A particle in a polyiamond of 32 triangles

·· ▲A ·· ▲B ·· ▲C ▼D ▲E ·· ▲F ·· ··
·· ▼G ▲H ▼I ▲J ▼K ▲L ▼M ▲N ▼O ▲P ▼Q
·· ▲R ▼S ▲T ▼U ▲V ▼W ▲X ·· ·· ·· ··
▲Y ▼Z ▲a ▼b ▲c ▼d ▲e ▼f ·· ·· ·· ··

These equilateral triangles of side 1 are joined along their common edges. Bound the lowest eigenvalue λ₁ of the continuum −∇² with hard walls. How fast do the bounds converge?

Bounds are rounded outwards (lower ones down, upper ones up), and the tabulated levels μ are rounded down. Gaps and errors come from the printed numbers.

The area is 8√3, so Faber–Krahn gives λ₁ ≥ 1.311. Along the three lattice directions, chord lengths ℓ are at most (6, 4, 4) in H, I and J; (4, 4, 4) in S, T, U, V, b, c and d; (6, 4, 3) in K and L. Each chord costs at least π²/ℓ², |∇ψ|² is 2/3 of the three squared derivatives' sum, and no triangle, listed or not, has a smaller Σ1/ℓ² than the first, so λ₁ ≥ (2π²/3)(1/36 + 1/16 + 1/16) ≥ 1.005.

Crouzeix–Raviart functions are linear on each triangle and match only at edge midpoints. Their lowest level μ obeys μu = 16u − 4s, where s sums u over the other edges of an edge's two triangles. By Collatz–Wielandt, the largest s/u for any positive u on the 37 inner edges bounds μ from below:

edge | u | s | s/u ≤
AG | 10 | 33 | 3.300
BI | 35 | 54 + 70 = 124 | 3.543
CD | 16 | 43 + 12 = 55 | 3.438
CK | 43 | 16 + 74 + 64 = 154 | 3.582
DE | 12 | 16 + 24 = 40 | 3.334
EM | 24 | 12 + 49 + 23 = 84 | 3.500
FO | 4 | 9 + 5 = 14 | 3.500
GH | 33 | 10 + 54 + 54 = 118 | 3.576
HI | 54 | 35 + 33 + 54 + 70 = 192 | 3.556
HS | 54 | 33 + 54 + 39 + 67 = 193 | 3.575
IJ | 70 | 35 + 54 + 74 + 88 = 251 | 3.586
JK | 74 | 43 + 70 + 88 + 64 = 265 | 3.582
JU | 88 | 70 + 74 + 85 + 86 = 315 | 3.580
KL | 64 | 43 + 74 + 49 + 63 = 229 | 3.579
LM | 49 | 24 + 64 + 63 + 23 = 174 | 3.552
LW | 63 | 64 + 49 + 71 + 42 = 226 | 3.588
MN | 23 | 24 + 49 + 9 = 82 | 3.566
NO | 9 | 4 + 23 + 5 = 32 | 3.556
OP | 5 | 4 + 9 + 2 = 15 | 3.000
PQ | 2 | 5 | 2.500
RS | 39 | 54 + 19 + 67 = 140 | 3.590
RZ | 19 | 39 + 11 + 18 = 68 | 3.579
ST | 67 | 54 + 39 + 85 + 62 = 240 | 3.583
TU | 85 | 88 + 67 + 62 + 86 = 303 | 3.565
Tb | 62 | 67 + 85 + 33 + 37 = 222 | 3.581
UV | 86 | 88 + 85 + 71 + 63 = 307 | 3.570
VW | 71 | 63 + 86 + 63 + 42 = 254 | 3.578
Vd | 63 | 86 + 71 + 37 + 32 = 226 | 3.588
WX | 42 | 63 + 71 + 16 = 150 | 3.572
Xf | 16 | 42 + 14 = 56 | 3.500
YZ | 11 | 19 + 18 = 37 | 3.364
Za | 18 | 19 + 11 + 33 = 63 | 3.500
ab | 33 | 62 + 18 + 37 = 117 | 3.546
bc | 37 | 62 + 33 + 37 = 132 | 3.568
cd | 37 | 63 + 37 + 32 = 132 | 3.568
de | 32 | 63 + 37 + 14 = 114 | 3.563
ef | 14 | 16 + 32 = 48 | 3.429

So μ ≥ 16 − 4×140/39 = 64/39, from RS. Liu's bound 1/λ₁ ≤ 1/μ + (0.1893h)² allows for what such functions miss on triangles of side h. With h = 1 it gives λ₁ ≥ 1.549. From above, take a continuous piecewise linear ψ with these values on the lattice with h = 1/2, where dots lie on the wall:

         ·       ·       ·   ·   ·       ·
       ·   ·   ·   ·   ·   3   2   ·   ·   ·
     ·   1   ·   4   ·   6   6   3   ·   0   ·   ·   ·
       ·   3   8  11  12  11   6   2   0   0   0   ·
         ·   9  15  18  16  11   ·   ·   ·   ·   ·
       ·   7  14  19  19  15   8   ·
     ·   5  10  15  16  15  10   4   ·
   ·   2   5   7   9   9   7   4   ·
 ·   ·   ·   ·   ·   ·   ·   ·   ·

With Σψ² = 4125 and Σψψ′ = 10747 over neighbouring pairs, λ₁ ≤ 32(12375 − 10747)/(12375 + 10747) ≤ 2.254. On finer meshes, the same two methods give:

h | edges | μ | lower | upper | gap/upper | time
1/2 | 170 | 1.9170 | 1.8846 | 2.2408 | 16% | 20 ms
1/4 | 724 | 1.99835 | 1.9894 | 2.1203 | 6.2% | 30 ms
1/8 | 2984 | 2.03082 | 2.02851 | 2.07909 | 2.4% | 80 ms
1/16 | 12112 | 2.04405 | 2.04346 | 2.06381 | 0.99% | 0.9 s (also bounding λ₂ to λ₅)

Given λ₂ ≥ 4.25 from the last mesh, Lehmann–Goerisch with 2969 quartic functions narrows this to 2.053539 ≤ λ₁ ≤ 2.053628.

Against λ₁ ≈ 2.05358, halving h divides the lower bound's error by 2.63, 2.56 and 2.48 in turn, and the upper bound's by 2.81, 2.62 and 2.49. The widest corners are 300°, where ψ grows as r^(3/5), so the factor should tend to 2^(6/5) = 2.30 rather than 4.